Free energy of the spin-½ Heisenberg model on the checkerboard lattice with two types of bond at T = 5

The infinite checkerboard lattice has sites A and B in each cell (x,y). With a bare letter meaning cell 0, the bonds of type 1 are the translates of A–A(1,0), A–B, A–B(1,0), A–B(0,−1) and A–B(1,−1); those of type 2 are the translates of B–B(0,1). Each site has Pauli matrices σ = (X, Y, Z), and H is the sum of σᵢ·σⱼ over bonds of type 1 and −(1/2) σᵢ·σⱼ over bonds of type 2. Bound f = −T ln tr e^(−H/T) per site.

Bounds are rounded outwards (lower ones down, upper ones up). Gaps and their scale Δ come from the printed numbers, and Δ is rounded up.

Cover the lattice with copies of a tile of N sites. The product of their Gibbs states gives Nf ≤ −T ln tr e^(−H_tile/T) + ⟨cut bonds⟩ (Gibbs–Bogoliubov). For a lower bound, put bonds related by H's symmetries in one class, and divide each coupling in the tile by the share of its class that the tiles keep. H is then the mean of that tiling's symmetric images, and as f is concave in H, Nf is at least the scaled tile's free energy.

The tile 1 = A, 2 = B has these levels.
total spin 0: −3
total spin 1: 1
The trace is e^(3/5) + 3e^(−1/5) ≈ 4.2783, and the cut bonds average zero, so f ≤ −3.6338. It lacks a class of bond, and so gives no lower bound.

The tile 1 = B(0,−1), 2 = A(−1,0), 3 = A, 4 = B, repeated by (2,0) and (1,1), has these levels.
total spin 0: −15/2, −3/2
total spin 1: −7/2 (×2), 5/2
total spin 2: 9/2
The trace is e^(3/2) + 6e^(7/10) + e^(3/10) + 3e^(−1/2) + 5e^(−9/10) ≈ 21.767, so f ≤ −3.8504. Scaling 1–2, 1–3, 2–3, 1–4, 2–4, 3–4 by 2 makes the trace e^(3) + 6e^(7/5) + e^(3/5) + 3e^(−1) + 5e^(−9/5) ≈ 48.169, so f ≥ −4.8434.

The tile 1 = B(0,−1), 2 = A(−1,0), 3 = A, 4 = B, 5 = A(1,0), 6 = B(1,0), repeated by (3,0) and (2,1), has these levels.
total spin 0: −21/2, −13/2, −9/2, −1/2 (×2)
total spin 1: −17/2, −13/2 (×2), −5/2 (×3), −1/2, 7/2 (×2)
total spin 2: −9/2, −1/2, 3/2, 11/2 (×2)
total spin 3: 15/2
The trace is e^(21/10) + 3e^(17/10) + 7e^(13/10) + 6e^(9/10) + 9e^(1/2) + … ≈ 102.495, so f ≤ −3.8581. Scaling 1–2, 1–3, 2–4, 3–4, 3–6, 5–6 by 2, 2–3, 3–5 by 3/2 and 1–4 by 3 makes the trace e^(4.42) + 3e^(3.44) + 3e^(2.78) + e^(2.47) + 3e^(2.40) + … ≈ 339.1, so f ≥ −4.8553.

These are the bounds from the tiles found to keep the most squared coupling, with times that leave out that search.
N | bonds kept | f ≥ | f ≤ | time
2 | 1 of 6 | – | −3.6338 | <0.01 s
4 | 6 of 12 | −4.8434 | −3.8504 | 0.01 s
6 | 9 of 18 | −4.8553 | −3.8581 | 0.02 s
8 | 14 of 24 | −4.6424 | −3.9263 | 0.03 s
10 | 18 of 30 | −4.6081 | −3.9463 | 0.2 s
12 | 23 of 36 | −4.5543 | −3.9640 | 2 s

Now order the sites by y, then x, then letter. Give each a shield, a few earlier sites, and let h be its bonds to earlier sites. By strong subadditivity, f is at least the mean over sites of ⟨h⟩ − T[S(site and shield) − S(shield)]. Each term alone is at least −T ln λmax(R), where R is e^(−h/T) traced over the site.
A has the earlier neighbours A(−1,0), B(1,−1), B(0,−1), and R has eigenvalues 2.139 (×4), 2.725 (×4). Its shield then grows by B(2,−1), B(−1,0), B(3,−1).
B has the earlier neighbours A, A(−1,0), B(0,−1), and R has eigenvalues 2.028 (×2), 2.321 (×4), 2.584 (×2). Its shield then grows by B(−1,0), B(−2,0), B(1,−1).
So −(5/2) ln(2.725 × 2.584) gives f ≥ −4.88. The Markov entropy decomposition instead minimizes that mean over density matrices that agree wherever their images under H's symmetries overlap, with shields grown to k sites. Its gap to the best tiling's f ≤ −3.9640 is given relative to Δ = 0.763, the most that the best lower bound lets f lie below −T ln 2.
k | unknown averages | f ≥ | gap/Δ | time
3 | 12 | −4.3069 | 45% | 0.1 s
4 | 43 | −4.2401 | 36% | 0.2 s
5 | 163 | −4.2331 | 35% | 0.8 s
6 | 589 | −4.2279 | 35% | 6 s

These are some uncertified averages in the density matrices that attain those bounds, with a dash where none of them holds the sites.
average | k = 3 | k = 4 | k = 6
⟨XX⟩ on A, A(1,0) | −0.120 | −0.117 | −0.113
⟨XX⟩ on A, B | −0.213 | −0.200 | −0.196
⟨XX⟩ on B, B(0,1) | 0.146 | 0.143 | 0.139
⟨ZZ⟩ on A, B(2,−1) | 0.157 | 0.025 | 0.012
⟨ZZ⟩ on A(−1,0), B(2,−1) | – | −0.098 | −0.006
⟨ZZ⟩ on B(1,−1), B(0,−1) | 0.229 | 0.076 | 0.058
⟨ZZ⟩ on B(0,−1), B(2,−1) | – | −0.069 | −0.003
⟨ZZ⟩ on B(0,−1), B(−1,0) | – | 0.230 | 0.040

With translations as the only lattice symmetry, k = 5 gives −4.2360. For comparison, the high-temperature series −T ln 2 − (63/16)T⁻¹ − (15/16)T⁻² + (1653/128)T⁻³ is no bound. It is set beside the bounds on f here.
T | k = 5 ≥ | tiles ≤ | series
20 | −14.062 | −13.993 | −14.061
10 | −7.328 | −7.190 | −7.322
5 | −4.234 | −3.964 | −4.187
5/2 | −3.094 | −2.597 | −2.631
5/4 | −2.919 | −2.145 | 1.996